Six-state clock model on the ABC-stacked triangular lattice, with J₁, J₂, J₃ and J₄

The infinite ABC-stacked triangular lattice consists of the integer points (x, y, z) with x − y ≡ z mod 3, with metric R² = x² + xy + y² + 4z². Each site has an angle φ that is a multiple of 60°, and H = Σ 2J cos(φᵢ − φⱼ), counting each pair once, with couplings labelled by symmetry class.

class | R² | example | pairs per site
1 | 3 | (0,0,0) to (1,1,0) | 3
2 | 5 | (0,0,0) to (1,0,1) | 3
3 | 8 | (0,0,0) to (0,2,1) | 3
4 | 9 | (0,0,0) to (3,0,0) | 3

Bound the ground-state energy per site, E₀, for (J₁, J₂, J₃, J₄) = (−3, 1, −1, 2), (3, −1, −1, 1), (6, −1, 2, −2) and (−5, −3, 4, 3).

With spatial averages C = ⟨2cos(φᵢ − φⱼ)⟩, the energy per site is E = 3J₁C₁ + 3J₂C₂ + 3J₃C₃ + 3J₄C₄. An inequality that holds in every state of a small cluster can be averaged over all the cluster's symmetry images. That makes it a linear constraint on these moments in any configuration, periodic or not. Below, a, b, c, … are the values on a cluster's sites, in order, and brackets give the classes of their pairs. Each step adds a constraint that the last optimum violates, and minimizes E again. The steps were picked from a wider search, with the final certificate known.

For (−3, 1, −1, 2), E = −9C₁ + 3C₂ − 3C₃ + 6C₄. Term by term, E ≥ −42 at the moments (C₁, C₂, C₃, C₄) = (2, −2, 2, −2).
On the triangle a (0,0,0), b (3,0,0), c (1,1,0) [ac, bc in class 1; ab in 4], with [ab] for 2cos(a − b), 2[ab] − 3[ac] − 3[bc] ≥ −8 in all 6³ states, so L₁ = 4 − 3C₁ + C₄ ≥ 0. It was −4 at the last optimum; now linear programming gives E ≥ −30 at (2/3, −2, 2, −2).
On the right triangle a (0,0,0), b (1,1,0), c (0,2,1) [ab in 1; bc in 2; ac in 3], −[ab] − 2[ac] + [bc] ≥ −4 in all 6³ states, so L₂ = 4 − C₁ + C₂ − 2C₃ ≥ 0. It was −8/3; now E ≥ −26 at (2/3, −2, 2/3, −2).
On (0,0,0), (3,0,0), (0,3,0) [all pairs in class 4], [ab] + [ac] + [bc] ≥ −3 in all 6³ states, so L₃ = 1 + C₄ ≥ 0. It was −1; now E ≥ −45/2 at (1, −2, 1/2, −1).
On the sites of L₂, −[ab] − [ac] + 2[bc] ≥ −4 in all 6³ states, so L₄ = 4 − C₁ + 2C₂ − C₃ ≥ 0. It was −3/2; now E ≥ −21 at (1, −1, 1, −1).
On the centred triangle a (0,0,0), b (3,0,0), c (1,1,0), d (0,3,0) [ac, bc, cd in 1; ab, ad, bd in 4], 2[ab] − 3[ac] + 2[ad] − 3[bc] + 2[bd] − 3[cd] ≥ −10 in all 6⁴ states, so L₅ = 10 − 9C₁ + 6C₄ ≥ 0. It was −5; now E ≥ −154/9 at (4/9, −32/27, 32/27, −1).
On the rectangle a (0,0,0), b (1,1,0), c (−1,1,1), d (0,2,1) [ab, cd in 1; ac, bd in 2; ad, bc in 3], −[ab] + [ac] − [ad] − [bc] + [bd] − [cd] ≥ −4 in all 6⁴ states, so L₆ = 2 − C₁ + C₂ − C₃ ≥ 0. It was −22/27; now E ≥ −44/3 at (4/9, −2, −4/9, −1).
On the sites of L₅, 2[ab] − [ac] + 2[ad] − [bc] + 2[bd] − [cd] ≥ −6 in all 6⁴ states, so L₇ = 2 − C₁ + 2C₄ ≥ 0. It was −4/9; now E ≥ −14 at (2/3, −2, −2/3, −2/3).
The certificate is E + 14 = (1/2)L₅ + 3L₆ + (3/2)L₇, in which no term is negative. From above, a search of periodic cells suggests φ = 180° where x + 2y + z ≡ 0, 1 mod 4; otherwise φ = 0° (4-site cell). Per cell 2cos(φᵢ − φⱼ) sums to 8 over 12, −16 over 12, 0 over 12 and −8 over 12 pairs, and the moments are (2/3, −4/3, 0, −2/3), so E₀ = −14.
Relative to the ordering energy (a uniformly random configuration’s energy minus this one’s), 14, the gap went 200%, 114%, 86%, 61%, 50%, 22%, 4.8%, 0, and dropping one constraint reopens it to 11% (L₅), 19% (L₆) or 4.8% (L₇). The simpler choice of φ = 300° where y ≡ 0 mod 2; otherwise φ = 120° (2-site cell) has moments (−2/3, −2/3, 2, −2/3), so the certificate's nonzero terms are L₅ = 12 and L₇ = 4/3, and it lies (1/2)·12 + (3/2)·(4/3) = 8 above the lower bound.

For (3, −1, −1, 1), E = 9C₁ − 3C₂ − 3C₃ + 3C₄. With L₁ to L₇, E ≥ −33 at (−2, 2, 2, −1).
On (2,−1,0), (0,0,0), (1,1,0) [all pairs in class 1], [ab] + [ac] + [bc] ≥ −3 in all 6³ states, so L₈ = 1 + C₁ ≥ 0. It was −1; now E ≥ −24 at (−1, 2, 2, −1).
On the sites of L₂, [ab] − 2[ac] − [bc] ≥ −4 in all 6³ states, so L₉ = 4 + C₁ − C₂ − 2C₃ ≥ 0. It was −3; now E ≥ −39/2 at (−1, 2, 1/2, −1).
On (0,0,0), (1,1,0), (1,0,1) [ab in 1; ac, bc in 2], 2[ab] − 3[ac] − 3[bc] ≥ −8 in all 6³ states, so L₁₀ = 4 + C₁ − 3C₂ ≥ 0. It was −3; now E ≥ −18 at (−1, 1, 1, −1).
On the sites of L₆, [ab] − [ac] − [ad] − [bc] − [bd] + [cd] ≥ −4 in all 6⁴ states, so L₁₁ = 2 + C₁ − C₂ − C₃ ≥ 0. It was −1; now E ≥ −15 at (−1, 1, 0, −1).
On the rhombus a (2,−1,0), b (0,0,0), c (3,0,0), d (1,1,0) [ab, ac, ad, bd, cd in 1; bc in 4], 3[ab] + 3[ac] + 4[ad] + 2[bc] + 3[bd] + 3[cd] ≥ −12 in all 6⁴ states, so L₁₂ = 6 + 8C₁ + C₄ ≥ 0. It was −3; now E ≥ −51/4 at (−5/8, 9/8, 1/4, −1).
On the sites of L₅, 2[ab] + [ac] + 2[ad] + [bc] + 2[bd] + [cd] ≥ −6 in all 6⁴ states, so L₁₃ = 2 + C₁ + 2C₄ ≥ 0. It was −5/8; now E ≥ −12 at (−2/3, 10/9, 2/9, −2/3).
The certificate is E + 12 = 3L₁₁ + (3/5)L₁₂ + (6/5)L₁₃. Take φ = 300° where y ≡ 0 mod 2; otherwise φ = 120° (2-site cell). Per cell 2cos(φᵢ − φⱼ) sums to −4 over 6, −4 over 6, 12 over 6 and −4 over 6 pairs, and the moments are (−2/3, −2/3, 2, −2/3), so E₀ = −12.
Relative to the ordering energy, 12, the gap went 175%, 100%, 63%, 50%, 25%, 6.3%, 0, and dropping one constraint reopens it to 22% (L₁₁), 13% (L₁₂) or 6.3% (L₁₃). The simpler choice of φ = 0° everywhere has moments (2, 2, 2, 2), so the certificate's nonzero terms are L₁₂ = 24 and L₁₃ = 8, and it lies (3/5)·24 + (6/5)·8 = 24 above the lower bound.

For (6, −1, 2, −2), E = 18C₁ − 3C₂ + 6C₃ − 6C₄. With L₁ to L₁₃, E ≥ −45 at (−1, 1, −2, 2).
On (0,0,0), (3,0,0), (1,0,1) [ac in 2; bc in 3; ab in 4], −2[ab] − [ac] + [bc] ≥ −4 in all 6³ states, so L₁₄ = 4 − C₂ + C₃ − 2C₄ ≥ 0. It was −3; now E ≥ −36 at (−1, −2, −2, 2).
On the sites of L₂, [ab] + 2[ac] + [bc] ≥ −4 in all 6³ states, so L₁₅ = 4 + C₁ + C₂ + 2C₃ ≥ 0. It was −3; now E ≥ −33 at (−1, −1, −1, 2).
On the tetrahedron a (0,0,0), b (1,1,0), c (−1,2,0), d (1,0,1) [ab, ac, bc in 1; ad, bd in 2; cd in 3], 2[ab] + 2[ac] + [ad] + 2[bc] + [bd] + [cd] ≥ −6 in all 6⁴ states, so L₁₆ = 6 + 6C₁ + 2C₂ + C₃ ≥ 0. It was −3; now E ≥ −230/7 at (−6/7, 10/21, −38/21, 6/7).
On the sites of L₁₄, −[ab] − [ac] + 2[bc] ≥ −4 in all 6³ states, so L₁₇ = 4 − C₂ + 2C₃ − C₄ ≥ 0. It was −20/21; now E ≥ −990/31 at (−28/31, 10/31, −38/31, 38/31).
On the tetrahedron a (2,−1,0), b (0,0,0), c (1,1,0), d (1,0,1) [ab, ac, bc in 1; ad, bd, cd in 2], 2[ab] + 2[ac] − [ad] + 2[bc] − [bd] − [cd] ≥ −6 in all 6⁴ states, so L₁₈ = 2 + 2C₁ − C₂ ≥ 0. It was −4/31; now E ≥ −63/2 at (−7/8, 1/4, −5/4, 5/4).
On the octahedron a (0,0,0), b (1,1,0), c (−1,2,0), d (1,0,1), e (−1,1,1), f (0,2,1), add these lines, whose means follow the arrows:
  [ab] + [ac] + [bc] + [de] + [df] + [ef] → 6C₁
  [ad] + [ae] + [bd] + [bf] + [ce] + [cf] → 6C₂
  [af] + [be] + [cd] → 3C₃
Over 6⁶ states the least sum is −6, so L₁₉ = 2 + 2C₁ + 2C₂ + C₃ ≥ 0. It was −1/2; now E ≥ −30 at (−1, 0, 0, 2).
The certificate is E + 30 = 3L₁₄ + 6L₁₈ + 3L₁₉. Take φ = 300° where y ≡ 0 mod 3; φ = 180° for 1; otherwise φ = 60° (3-site cell). Per cell 2cos(φᵢ − φⱼ) sums to −9 over 9, 0 over 9, 0 over 9 and 18 over 9 pairs, which matches the optimum, so E₀ = −30.
Relative to the ordering energy, 30, the gap went 50%, 20%, 10%, 9.5%, 6.5%, 5.0%, 0, and dropping one constraint reopens it to 11% (L₁₄), 5.5% (L₁₈) or 5.0% (L₁₉). For general couplings the multipliers are (18J₃ − 3J₁ − 6J₂)/8 on L₁₄, (9J₁ − 6J₂ − 6J₃)/8 on L₁₈, (3J₁ + 6J₂ + 6J₃)/8 on L₁₉ and (3J₁ + 6J₂ − 18J₃ − 12J₄)/4 on (2 − C₄). Varying J₃ alone, the proof holds for 2/3 ≤ J₃ ≤ 2.

For (−5, −3, 4, 3), E = −15C₁ − 9C₂ + 12C₃ + 9C₄. With L₁ to L₁₉, E ≥ −146/3 at (2/3, 14/9, −14/9, −2/3).
On the sites of L₂, −[ab] + 2[ac] − [bc] ≥ −4 in all 6³ states, so L₂₀ = 4 − C₁ − C₂ + 2C₃ ≥ 0. It was −4/3; now E ≥ −122/3 at (2/3, 14/9, −8/9, −2/3).
On the sites of L₂, −[ab] + [ac] − 2[bc] ≥ −4 in all 6³ states, so L₂₁ = 4 − C₁ − 2C₂ + C₃ ≥ 0. It was −2/3; now E ≥ −118/3 at (2/3, 10/9, −10/9, −2/3).
On the sites of L₆, −[ab] − [ac] + [ad] + [bc] − [bd] − [cd] ≥ −4 in all 6⁴ states, so L₂₂ = 2 − C₁ − C₂ + C₃ ≥ 0. It was −8/9; now E ≥ −34 at (2/3, −2/3, −2, −2/3).
On a (1,−2,0), b (2,−1,0), c (0,0,0), d (3,0,0), e (1,1,0), f (−1,2,0), g (1,0,1), add:
  −4([bc] + [be] + [ce]) − 5([ab] + [ac] + [bd] + [cf] + [de] + [ef]) → −42C₁
  3([bg] + [cg] + [eg]) → 9C₂
  18([ag] + [dg] + [fg]) → 54C₃
  13([ae] + [bf] + [cd]) → 39C₄
Over 6⁷ states the least sum is −132, so L₂₃ = 44 − 14C₁ + 3C₂ + 18C₃ + 13C₄ ≥ 0. It was −12; now E ≥ −226/7 at (2/3, −2/21, −10/7, −2/3).
The certificate is E + 226/7 = (25/7)L₇ + (66/7)L₂₂ + (1/7)L₂₃. Take φ = 300° where x + 2y − z ≡ 0 mod 9; φ = 180° for 6; otherwise φ = 60° (3-site cell). Per cell 2cos(φᵢ − φⱼ) sums to 0 over 9, 9 over 9, −9 over 9 and −9 over 9 pairs, and the moments are (0, 1, −1, −1), so −226/7 ≤ E₀ ≤ −30. The gap, (1/7)·16 = 16/7, comes from L₂₃ = 16. The search did not close it.
Relative to the ordering energy, 30, the gap went 62%, 36%, 31%, 13%, 7.6%, and dropping one constraint widens it to 13% (L₇), 31% (L₂₂) or 13% (L₂₃). The simpler choice of φ = 180° where x + z ≡ 0 mod 2; otherwise φ = 0° (2-site cell) has moments (−2/3, 2/3, −2, −2/3), so the certificate's nonzero terms are L₇ = 4/3 and L₂₃ = 32/3, and it lies (25/7)·(4/3) + (1/7)·(32/3) = 44/7 above the lower bound.

The searches whose results were kept took 0.6 s.